Where Temple's bound loses for ¹A′, ³A′ and ³A″ in He₂H³⁺ (triangle with sides R and 3R/2 at 90°, R = 1.25 bohr)

Two electrons move in the continuum around fixed nuclei: H is a distance R from He(1) and He(2) is 3R/2 from it, at an angle of 90°, where R = 1.25. In atomic units Ĥ = h₁ + h₂ + 1/r₁₂, with h = −∇²/2 − 1/r_H − 2/r_He(1) − 2/r_He(2). Energies omit the nuclear repulsion, 2/1.25 + 4/1.875 + 2/2.253 ≈ 4.621. The point group is Cs, with H at (1.25, 0, 0), He(1) at (0.25, −0.75, 0) and He(2) at (−0.88, 0.75, 0). In each of the sectors ¹A′ (totally symmetric), ³A′ and ³A″ (transforming like z), the levels are E₀ ≤ E₁ ≤ …, with each multiplet counted once. How is a trial function's residual spread over kinetic energy, and what does weighting it gain?

Bounds are rounded outwards (lower ones and ρ down, upper ones up), and gaps and percentages come from the printed numbers. Gaps, w and w·m are rounded up, and shares of ‖r‖² down.

Certified lower bounds on the levels of h include −3.996 (1a′), −3.377 (2a′), −2.306 (3a′), −1.957 (1a″), −1.691 (4a′) and −1.350 (2a″). Their sums bound the levels of Ĥ, as the repulsion is positive. Bazley's projection, 1/r₁₂ ≥ (Q r₁₂ Q)⁻¹ with Q spanned by the pairs of 40 orbitals, restores part of it:

sector | some low configurations without repulsion | Bazley's E₀ ≥ | Bazley's E₁ ≥
¹A′ | (1a′)² −7.992, 1a′ 2a′ −7.373, (2a′)² −6.754 | −7.140 | −6.461
³A′ | 1a′ 2a′ −7.373, 1a′ 3a′ −6.302, 1a′ 4a′ −5.687 | −6.838 | −5.725
³A″ | 1a′ 1a″ −5.953, 1a′ 2a″ −5.346, 2a′ 1a″ −5.334 | −5.413 | −4.932

For a normalized ψ of K symmetrized correlated Gaussians, λ = ⟨Ĥ⟩ is an upper bound and r = (Ĥ − λ)ψ is the residual. If λ < ρ ≤ E₁, then (Ĥ − E₀)(Ĥ − ρ) ≥ 0, which gives Temple's E₀ ≥ λ − ‖r‖²/(ρ − λ). Even with half its kinetic energy, h is certified to stay above −6.3. So with T the electrons' kinetic energy and any s > 0, Ĥ + c ≥ (T + s)/2 for c = 12.6 + s/2. Dividing the product by Ĥ + c discounts the residual's short wavelengths, and gives the weighted bound E₀ ≥ λ − μ(ρ + c)/(ρ − λ) for a certified μ ≥ 2⟨r|(T + s)⁻¹|r⟩. Both norms are rounded up far enough to cover the rounding of λ.

Both norms come from m(t) = ⟨r|exp(−tT)|r⟩, in which kinetic energies above about 1/t are damped: ‖r‖² = m(0), and μ must be at least 2∫exp(−st)m(t)dt over t > 0. That integrand is convex, so trapezoids overestimate it, and any μ ≥ Σ w·m will do. The weight w is exp(−st) times the lengths of the intervals beside t, with 2/s for the unbounded one. Each sector's first table has m for several bases, and that sum for the largest, all rounded up. Its second compares some smaller bases' gaps with their error, estimated by the height δ of their λ above the best one.

¹A′ has ρ = −6.461, s = 2 and c = 13.6:

t | m, K = 16 | m, K = 64 | m, K = 256 | w | w·m
0 | 3.51 | 0.839 | 0.148 | 5.00×10⁻⁶ | 7.40×10⁻⁷
5×10⁻⁶ | not computed | not computed | 0.0168 | 2.00×10⁻⁵ | 3.36×10⁻⁷
2×10⁻⁵ | not computed | not computed | 0.00696 | 9.50×10⁻⁵ | 6.62×10⁻⁷
0.0001 | not computed | 0.148 | 0.00219 | 0.000480 | 1.06×10⁻⁶
0.0005 | 1.28 | 0.0561 | 0.000698 | 0.00190 | 1.33×10⁻⁶
0.002 | 0.559 | 0.0198 | 0.000251 | 0.00947 | 2.38×10⁻⁶
0.01 | 0.188 | 0.00527 | 7.45×10⁻⁵ | 0.0471 | 3.51×10⁻⁶
0.05 | 0.0434 | 0.00127 | 1.55×10⁻⁵ | 0.172 | 2.67×10⁻⁶
0.2 | 0.00809 | 0.000199 | 2.34×10⁻⁶ | 0.637 | 1.50×10⁻⁶
1 | 0.000622 | 1.03×10⁻⁵ | 1.24×10⁻⁷ | 0.244 | 3.03×10⁻⁸

The sum is at most 1.43×10⁻⁵. With μ = 1.43×10⁻⁵ and λ = −7.108996 the gap is 1.43×10⁻⁵·7.139/0.647996 ≤ 0.000158, against Temple's 0.148/0.647996 ≤ 0.229. So E₀ ∈ [−7.109154, −7.108996].

K | λ | δ | ‖r‖² | μ | Temple gap/δ | weighted gap/δ
2 | −6.723 | 0.386 | 8.09 | 0.658 | 80 | 46
4 | −6.965 | 0.144 | 7.71 | 0.263 | 106 | 26
8 | −7.059 | 0.0500 | 5.31 | 0.101 | 178 | 24
16 | −7.094 | 0.0150 | 3.51 | 0.0312 | 370 | 23
32 | −7.1063 | 0.00270 | 2.04 | 0.00699 | 1171 | 29

³A′ has ρ = −5.725, s = 2 and c = 13.6:

t | m, K = 16 | m, K = 64 | m, K = 256 | w | w·m
0 | 3.38 | 0.745 | 0.108 | 5.00×10⁻⁶ | 5.40×10⁻⁷
5×10⁻⁶ | not computed | not computed | 0.00461 | 2.00×10⁻⁵ | 9.22×10⁻⁸
2×10⁻⁵ | not computed | 0.187 | 0.00193 | 9.50×10⁻⁵ | 1.84×10⁻⁷
0.0001 | not computed | 0.0513 | 0.000741 | 0.000480 | 3.56×10⁻⁷
0.0005 | 0.856 | 0.0177 | 0.000270 | 0.00190 | 5.13×10⁻⁷
0.002 | 0.274 | 0.00652 | 0.000117 | 0.00947 | 1.11×10⁻⁶
0.01 | 0.0756 | 0.00190 | 3.74×10⁻⁵ | 0.0471 | 1.77×10⁻⁶
0.05 | 0.0204 | 0.000455 | 7.72×10⁻⁶ | 0.172 | 1.33×10⁻⁶
0.2 | 0.00490 | 6.86×10⁻⁵ | 1.14×10⁻⁶ | 0.637 | 7.27×10⁻⁷
1 | 0.000292 | 3.87×10⁻⁶ | 6.53×10⁻⁸ | 0.244 | 1.60×10⁻⁸

The sum is at most 6.64×10⁻⁶. With μ = 6.64×10⁻⁶ and λ = −6.8275802 the gap is 6.64×10⁻⁶·7.875/1.1025802 ≤ 0.0000475, against Temple's 0.108/1.1025802 ≤ 0.0980. So E₀ ∈ [−6.8276277, −6.8275802].

K | λ | δ | ‖r‖² | μ | Temple gap/δ | weighted gap/δ
2 | −6.466 | 0.362 | 9.67 | 0.575 | 36 | 17
4 | −6.733 | 0.0946 | 7.91 | 0.181 | 83 | 15
8 | −6.801 | 0.0266 | 5.41 | 0.0527 | 189 | 14
32 | −6.8263 | 0.00128 | 1.46 | 0.00281 | 1036 | 16
64 | −6.82743 | 0.000150 | 0.745 | 0.000366 | 4505 | 17

³A″ has ρ = −4.932, s = 2 and c = 13.6:

t | m, K = 16 | m, K = 64 | m, K = 256 | w | w·m
0 | 1.62 | 0.430 | 0.101 | 2.00×10⁻⁵ | 2.02×10⁻⁶
2×10⁻⁵ | not computed | not computed | 0.00991 | 0.000100 | 9.91×10⁻⁷
0.0001 | not computed | 0.0689 | 0.00394 | 0.000480 | 1.90×10⁻⁶
0.0005 | 0.507 | 0.0264 | 0.00133 | 0.00190 | 2.53×10⁻⁶
0.002 | 0.197 | 0.0114 | 0.000575 | 0.00947 | 5.45×10⁻⁶
0.01 | 0.0696 | 0.00430 | 0.000233 | 0.0471 | 1.10×10⁻⁵
0.05 | 0.0224 | 0.00125 | 6.91×10⁻⁵ | 0.172 | 1.19×10⁻⁵
0.2 | 0.00533 | 0.000234 | 1.33×10⁻⁵ | 0.637 | 8.48×10⁻⁶
1 | 0.000374 | 1.57×10⁻⁵ | 9.02×10⁻⁷ | 0.244 | 2.21×10⁻⁷

The sum is at most 4.45×10⁻⁵. With μ = 4.45×10⁻⁵ and λ = −5.402727 the gap is 4.45×10⁻⁵·8.668/0.470727 ≤ 0.000820, against Temple's 0.101/0.470727 ≤ 0.215. So E₀ ∈ [−5.403547, −5.402727].

K | λ | δ | ‖r‖² | μ | Temple gap/δ | weighted gap/δ
1 | −5.014 | 0.389 | 3.90 | 0.484 | 122 | 132
2 | −5.231 | 0.172 | 4.27 | 0.199 | 83 | 34
4 | −5.324 | 0.0787 | 3.17 | 0.114 | 103 | 32
8 | −5.375 | 0.0277 | 2.91 | 0.0513 | 237 | 36

At most 2.72 m(t) of ‖r‖² can lie at kinetic energies T < 1/t, so the rest lies higher. That share is shown for the largest basis, using a lower bound on its ‖r‖². The table also gives the factors by which the error and the two norms fall as K grows, and the enclosure's width relative to the ionization energy (the ion's ground energy, from a separate trial function, less this level's upper bound: −3.993 + 7.108 = 3.115 for ¹A′, −3.993 + 6.827 = 2.834 for ³A′, −3.993 + 5.402 = 1.409 for ³A″).

sector | share of ‖r‖² | K | δ falls by | μ by | ‖r‖² by | width | seconds for the largest basis
¹A′ | 1 − 2.72·0.00696/0.146 ≥ 87% at T > 50000 | 8 → 32 | 19 | 14 | 2.6 | 0.0051% | 47
³A′ | 1 − 2.72·0.00461/0.107 ≥ 88% at T > 200000 | 8 → 64 | 177 | 144 | 7.3 | 0.0017% | 47
³A″ | 1 − 2.72·0.00991/0.0999 ≥ 73% at T > 50000 | 2 → 8 | 6.2 | 3.9 | 1.5 | 0.058% | 69